The 2sσ level of NB¹¹⁺ at R = 0.6 bohr

An electron in ℝ³ has H = −½Δ − 7/r_A − 5/r_B in atomic units, with A and B fixed 0.6 apart. In ξ = (r_A+r_B)/0.6 and η = (r_B−r_A)/0.6, 2sσ has axial angular momentum m = 0, one node in ξ and no node in η. We enclose the 2sσ eigenvalue E.

Bounds are rounded outwards (lower ones down, upper ones up). Gaps and percentages come from the printed numbers, unless stated otherwise.

At R = 0 the level is the 2s state of charge 12, at −18. At large R, 2sσ becomes A's n = 2 parabolic state with n₁ = 1, n₂ = 0, at −49/8.

With E = −(50/9)p², 2r_Ar_B(H−E) splits into
X = −∂(ξ²−1)∂ + p²(ξ²−1) − 7.2ξ on ξ > 1 and Y = −∂(1−η²)∂ + p²(1−η²) − 1.2η on |η| < 1.
Let α be X's second eigenvalue, and β Y's lowest. Both grow with p, and they cancel at the p of 2sσ. So any p and λ with α ≥ λ ≥ −β prove E ≥ −(50/9)p², and the reverse inequalities prove the reverse.

For a lower bound take p = 1.425 and λ = −0.92, and put ν = 7.2/2p = 48/19 and x = 2.85(ξ−1). Expand in Laguerre functions, f = e^(−x/2) Σ cₖLₖ(x). X is the diagonal 5.7(k+1/2) − ν(ν−1) − 7.2, plus D†D with D = x d/dx + x/2 − 29/19. D†D is a sum of squares that link neighbouring k. Dropping the squares that reach k ≥ 3 can only lower X + 0.92. It leaves a diagonal tail ≥ 9.81 and this form, exact in the proof and rounded here:
−7.286c₀² − 1.586c₁² + 4.114c₂² + (1.526c₀ + c₁)² + (0.5263c₁ + 2c₂)².
Gaussian elimination, here and below on the exact form, gives the pivots −4.96 (c₀), 0.161 (c₁), 1.24 (c₂). Each negative one counts an eigenvalue under λ, and with one negative pivot, α ≥ −0.92.

On series Σ (2l+1)uₗPₗ(η) of Legendre polynomials, Y − 0.92 has the form Σ [(2l+1)(l²+l−2.12)uₗ² + 1.2(l+1)(uₗ−uₗ₊₁)² + 2.030625(l+1)(l+2)(uₗ−uₗ₊₂)²/(2l+3)]. Dropping the squares that reach l ≥ 4 leaves a tail ≥ 17.88 and this symmetric 4×4 band matrix:
l | diagonal | to l+1 | to l+2 | pivot
0 | 0.4338 | −1.2 | −1.354 | 0.434
1 | 5.677 | −2.4 | −2.437 | 2.36
2 | 26.75 | −3.6 | – | 6.51
3 | 75.20 | – | – | 57.4
With no negative pivot, β ≥ 0.92 and E ≥ −(50/9)(1.425)² ≥ −11.29.

For an upper bound keep every square, but set the coefficients with k ≥ 3 or l ≥ 4 to zero, which can only raise α and β. At p = 1.415, λ = −0.98 and ν = 720/283, X + 0.98 gives
−7.319c₀² − 1.659c₁² + 4.001c₂² + (1.544c₀ + c₁)² + (0.5442c₁ + 2c₂)² + (−0.4558c₂)²,
with pivots −4.93 (c₀), 0.121 (c₁), −1.60 (c₂), so α < −0.98. Y − 0.98 gives Σ [(2l+1)(l²+l−2.18)uₗ² + 1.2(l+1)(uₗ−uₗ₊₁)² + 2.002225(l+1)(l+2)(uₗ−uₗ₊₂)²/(2l+3)], which is about −1.0 at (u₀, u₁, u₂, u₃) = (11, 3, 1, 0). So β < 0.98 and E < −11.12.

Keeping N Laguerre and L Legendre terms, and tuning p, gives these bounds on E. The spreads are the distances between the two bounds on α, and on β, at the true p.
N | L | α spread | β spread | lower | upper | gap/(−E) | time
0 | 0 | – | – | −17.2 | none | – | 5 ms
3 | 2 | 0.003 | 1 | −13.3 | −11.0 | 21% | 7 ms
3 | 4 | 0.003 | 0.01 | −11.215 | −11.190 | 0.22% | 6 ms
4 | 6 | 0.0002 | 1×10⁻⁵ | −11.19310 | −11.19286 | 0.0021% | 7 ms
5 | 6 | 1×10⁻⁵ | 1×10⁻⁵ | −11.192987 | −11.192954 | 0.00029% | 7 ms
6 | 8 | 1×10⁻⁶ | 2×10⁻⁹ | −11.1929634 | −11.1929614 | 1.8×10⁻⁵% | 6 ms
8 | 8 | 3×10⁻⁸ | 2×10⁻⁹ | −11.192962273 | −11.192962228 | 4.0×10⁻⁷% | 7 ms
The first row, with no squares, solves 6p + 3.6/p − 12.96/p² = 8.4. With long cuts but one whole group of squares omitted, the bound is −13.1 without D†D (17% too low), −13.1 without p²(1−η²) (17% too low) and −12.4 without 1.2(1−η) (11% too low).

Uncertified, the eigenfunctions of X and Y for 2sσ have ⟨ξ⟩ = 1.974, ⟨ξ²⟩ = 4.753, ⟨η⟩ = 0.470 and ⟨η²⟩ = 0.456. So ⟨1/r_A⟩ = (10/3)(1.974 + 0.470)/(4.753 − 0.456) = 1.90, ⟨1/r_B⟩ = (10/3)(1.974 − 0.470)/(4.753 − 0.456) = 1.17. Their unrounded values give ⟨−½Δ⟩ = 7.91 and, by the virial theorem, dE/dR = 5.5.

Stretching NB¹¹⁺ in 2sσ, cuts that reach a gap of 0.01% before rounding give:
R | p | N | L | E
0.3 | 0.78 | 5 | 4 | [−13.541, −13.539]
0.6 | 1.4 | 4 | 5 | [−11.194, −11.192]
1 | 2.2 | 4 | 6 | [−9.6686, −9.6680]
1.5 | 3.1 | 3 | 7 | [−8.7215, −8.7208]
2.5 | 4.9 | 3 | 9 | [−7.8295, −7.8293]
5 | 9.4 | 3 | 12 | [−7.0452, −7.0449]